Density-matrix bounds for H₂NN and BeH₂ at infinite separation

A is triplet isodiazene (H₂NN). The model geometry, chosen for the triplet, is Cs, with these bond lengths in Å: N1–N2 1.33; N1–H1, N1–H2 1.02. Angles: H1–N1–H2 111°, H1–N1–N2 114°. H_A is its Coulomb Hamiltonian in the natural orbitals of a ³A″ CASSCF(2,2)/cc-pVDZ solution (Cs labels), with 7 inner orbitals (6 a′, 1 a″) kept full. It is counted from the determinant with occupations |11⟩, at −109.9870 hartree.
1 (a′): π*(N1–N2); N2 2p 86%, N1 2p 11%
2 (a″): N2 2p

B is beryllium dihydride (BeH₂). The model geometry is linear, with these bond lengths in Å: each Be–H 1.34. H_B is its Coulomb Hamiltonian in the natural orbitals of a ¹Ag CASSCF(4,6)/cc-pVTZ solution (D2h labels), with 1 inner orbital (1 ag) kept full. It is counted from the determinant with occupations |220000⟩, at −15.7710 hartree.
3 (b₁u): σ(Be–H); H 1s 85%, Be 2p 14%
4 (ag): σ(Be–H); H 1s 56%, Be 2s 43%
5 (ag): σ*(Be–H); Be 2s 54%, H 1s 43%
6 (b₁u): σ*(Be–H); Be 2p 85%, H 1s 14%
7 (b₂u), 8 (b₃u): Be 2pπ

E is the lowest energy, in millihartree (mEh), of H = H_A + H_B with 6 electrons, in any spin and shared in any way between these fixed orbitals. This finite model is defined by its integrals in double precision, and its lower bounds say nothing about the continuum. Does a lower bound for the whole equal the sum of those for the parts?

Energy bounds are rounded outwards (lower ones down, upper ones up). The gaps and percentages that follow come from the printed numbers.

⟨H⟩ is linear in the one- and two-electron density matrices (the moments), so its minimum under conditions that every state obeys is a lower bound, here certified in interval arithmetic. The minimizing moments are called the optimum. With annihilators a, occupations n = a†a and their total N, ⟨Y†Y⟩ ≥ 0 for any linear combination Y of monomials aa (D), a†a† (Q) or a†a (G). For aaa (T1) or a†aa (T2), the three-electron terms cancel in ⟨Y†Y + YY†⟩ ≥ 0. T2′ is ⟨Y†Y + CC†⟩ ≥ 0, where C is of type a†aa and Y adds single annihilators to it.

With 4 electrons, B's lowest singlet has the leading weights |220000⟩ 0.976, |111100⟩ 0.0078, |022000⟩ 0.0051, |202000⟩ 0.0029. H conserves N_A, the number of electrons on A, so each part can be bounded alone at each charge, by DQG from below and full CI from above.
N_A | charges | spins of the trial states | E_A in | E_B in | sum in
0 | H₂NN²⁺ + BeH₂²⁻ | 0, 1 | [1461.3, 1461.4] | [965.3, 970.7] | [2426.6, 2432.1]
1 | H₂NN⁺ + BeH₂⁻ | 1/2, 1/2 | [416.9, 417.0] | [290.9, 299.6] | [707.8, 716.6]
2 | H₂NN + BeH₂ | 1, 0 | [−0.001, 0.001] | [−34.690, −33.660] | [−34.691, −33.659]
3 | H₂NN⁻ + BeH₂⁺ | 1/2, 1/2 | [208.2, 208.3] | [400.4, 404.9] | [608.6, 613.2]
4 | H₂NN²⁻ + BeH₂²⁺ | 0, 0 | [992.6, 992.7] | [1153.5, 1153.6] | [2146.1, 2146.3]
So −34.691 ≤ E ≤ −33.659, and this model's lowest split is H₂NN + BeH₂. T1 and T2′ on each part raise the lower bound to −33.667. The trial energy of H₂NN⁻ + BeH₂⁺ is 646.859 mEh higher. This transfer energy is not the real species', since the orbitals were optimized for H₂NN + BeH₂, and favour those charges. The correlation energy, −E, is thus 33.659 mEh.

Now bound all 8 orbitals together, with spin-averaged moments and only ⟨X(N − 6)⟩ = 0 for X = 1 or a†a. The integer cuts are ⟨(N_A − j)(N_A − j − 1)⟩ ≥ 0 for whole j, which hold since no integer lies between j and j + 1. Gaps are to the numerically exact trial energy, −33.659. The last four columns are rounded, uncertified moments of each optimum.
conditions | E ≥ | gap over correlation energy | seconds | ⟨N_A⟩ | its variance | ⟨H_A⟩ | ⟨H_B⟩
DQ | −828 | 2360% | 0.07 | 2.000 | −2.000 | −550.7 | −276.8
DQ, and variance ≥ 0 | −74.2 | 120% | 0.07 | 1.944 | 0.000 | 8.8 | −82.9
DQG | −35.176 | 4.5% | 0.1 | 1.996 | 0.000 | 0.7 | −35.9
DQG+T1 | −34.315 | 1.9% | 0.3 | 1.997 | 0.000 | 0.6 | −35.0
DQG, plus T1 and T2′ on each part | −33.675 | 0.048% | 0.3 | 2.000 | 0.000 | 0.0 | −33.7
DQG+T1+T2′ | −33.666 | 0.021% | 0.9 | 2.000 | 0.000 | 0.0 | −33.7
DQG and integer cuts | −34.953 | 3.8% | 0.2 | 1.999 | 0.001 | 0.2 | −35.2
DQG+T1+T2′ and integer cuts | −33.666 | 0.021% | 0.9 | 2.000 | 0.000 | 0.0 | −33.7

DQ allows a negative variance, which G forbids with Y = N_A − 2.000. Variance ≥ 0 alone brings 95% of G's gain. DQG on the whole is 0.485 mEh (1.4% of the correlation energy) below DQG on the parts. Its occupations are 1.00, 1.00, 1.97, 1.98, 0.03, 0.01, 0.01, 0.01, against 1.00, 1.00, 1.98, 1.98, 0.02, 0.01, 0.01, 0.01 in Ψ, the product of the two trial states, each averaged over its spin. The optimum has a fractional charge with less variance than any state could have: ⟨(N_A − 1)(N_A − 2)⟩ = 0.000 − 0.996×0.004 = −0.004. The integer cuts close 15% of the DQG gap, where T1 and T2′ close 99.5%. The line through A's lower bounds at 1 and 2 electrons passes under those at every other charge, shown or not, so H_A ≥ 416.9 − 416.901(N_A − 1). At ⟨N_A⟩ − 1 = 0.9962 that asks for 1.5, and the optimum's 0.7 breaks it. The line through B's lower bounds at 4 and 5 electrons passes under those at every other charge, shown or not, so H_B ≥ −34.690 + 325.590(N_B − 4). At ⟨N_B⟩ − 4 = 0.0038 that asks for −33.5, and the optimum's −35.9 breaks it.

The DQG optimum violates T1 across the two parts, for example on orbitals 1 [A: π*(N1–N2)] and 4 [B: σ(Be–H)]. For Y = a₄↑a₁↓a₁↑ (braces are anticommutators), {Y†, Y} = n₁↑n₁↓n₄↑ + (1−n₁↑)(1−n₁↓)(1−n₄↑) = 1 − n₁↑ − n₁↓ − n₄↑ + n₁↑n₁↓ + n₁↑n₄↑ + n₁↓n₄↑ has the rounded mean 0.000 in Ψ, but −0.005 in that optimum. Adding this inequality gives E ≥ −35.151, closing 1.6% of the gap.

With the integer cuts, the DQG optimum violates T1 across the two parts, for example on orbitals 1 [A: π*(N1–N2)] and 4 [B: σ(Be–H)]. For Y = a₄↑a₁↓a₁↑, {Y†, Y} = n₁↑n₁↓n₄↑ + (1−n₁↑)(1−n₁↓)(1−n₄↑) = 1 − n₁↑ − n₁↓ − n₄↑ + n₁↑n₁↓ + n₁↑n₄↑ + n₁↓n₄↑ has the rounded mean 0.0000 in Ψ, but −0.0020 in that optimum. Adding this inequality gives E ≥ −34.936, closing 1.3% of the gap. Some tries that closed less are left out.